Two-photon Rabi model with a Kerr term: can a converged truncation be trusted?

A doublet (σz = ±1, σ₊ = σ₋† = |↑⟩⟨↓|) couples to an untruncated oscillator a. In units of a's quantum,
H = a†a + 6σz + 0.001a†²a² + 0.6(a² + a†²)(σ₊ + σ₋).
Among the states that H connects to |0,↓⟩ (no quanta), the lowest level seems to settle when a few are kept. Is that plateau the sector's ground energy?

Bounds are rounded outwards (lower ones down, upper ones up). Gaps and percentages come from the printed numbers.

a²σ₊ annihilates |0,↓⟩, and a†²σ₊ and a†²σ₋ alternately generate |0,↓⟩, |2,↑⟩, |4,↓⟩, |6,↑⟩, |8,↓⟩, …. In this chain d(n) = ⟨n|H|n⟩ and β(n) = ⟨n−1|H|n⟩², counting sites from 0.
|4j,↓⟩: d(2j) = 4j − 6 + 0.001(4j)(4j−1) = 0.016j² + 3.996j − 6, β(2j) = 0.36(4j)(4j−1).
|4j+2,↑⟩: d(2j+1) = (4j+2) + 6 + 0.001(4j+2)(4j+1) = 0.016j² + 4.012j + 8.002, β(2j+1) = 0.36(4j+2)(4j+1).
Thus d = −6, 8.002, −1.988, 12.03, 2.056, 16.09, 6.132, 20.182, … and β = 0, 0.72, 4.32, 10.8, 20.16, 32.4, 47.52, 65.52, ….

Cut after sites 1, 2, 3, 4, 6 and 8, the chain gives the upper bounds −6.0512337, −6.0554046, −6.0561902, −6.0563435, −6.0563977 and −6.0564038.

Further along, a flat wave of alternating sign has about this energy:
n | (d(n) + d(n+1))/2 | β(n+1) | β(n+2) | mean d minus both √β
2 | 5.021 | 10.8 | 20.16 | −2.76
4 | 9.073 | 32.4 | 47.52 | −3.51
10 | 21.421 | 166.32 | 198.72 | −5.57
20 | 42.641 | 619.92 | 681.12 | −8.36
40 | 87.481 | 2391.12 | 2509.92 | −11.5
100 | 241.201 | 14616.72 | 14908.32 | −1.80
200 | 561.401 | 58032.72 | 58612.32 | 78.4
400 | 1441.801 | 231264.72 | 232420.32 | 479

For any weight q > 0, a link can lower the energy by at most qψ(n)² + (β/q)ψ(n−1)², by a completed square. So H ≥ diag R, with R(n) = d(n) − q(n) − β(n+1)/q(n+1) and q(0) = 0. The weights q(2j) = 0.6(4j) and q(2j+1) = 0.64(4j+2) give
R(2j) = 0.016j² + 3.996j − 6 − 0.6(4j) − 0.5625(4j+1) = 0.016j² − 0.654j − 6.5625,
R(2j+1) = 0.016j² + 4.012j + 8.002 − 0.64(4j+2) − 0.6(4j+3) = 0.016j² − 0.948j + 4.922.
So the lowest energy is E ≥ R(40) = −13.2425.

Now keep up to 91 sites exact. Positive Schur pivots on those sites prove each lower bound. With S = d(0) − E ≈ 4.37:
last site kept | lower (pivots) | upper (chain cut there) | gap/S | time
11 | −13.25 (tail) | −6.05 | 1.6 | 5 ms
22 | −13.25 (tail) | −6.05 | 1.6 | 6 ms
36 | −13.25 (tail) | −8.06 | 1.2 | 6 ms
53 | −12.56 (tail) | −9.82 | 0.63 | 8 ms
71 | −10.389 | −10.342 | 0.011 | 9 ms
90 | −10.366294 | −10.366251 | 9.8e-6 | 10 ms
(tail): set by the least R further out.

So the plateau is misleading: E lies at least 4.30 below −6.0564038. The last trial state peaks on site 48, |96,↓⟩, with ⟨a†a⟩ ≈ 98.4 and ⟨σz⟩ ≈ −0.052, where the chain cut after site 8 has ⟨a†a⟩ ≈ 0.0165 and ⟨σz⟩ ≈ −0.991 (uncertified). The first bound is short by 66% of S.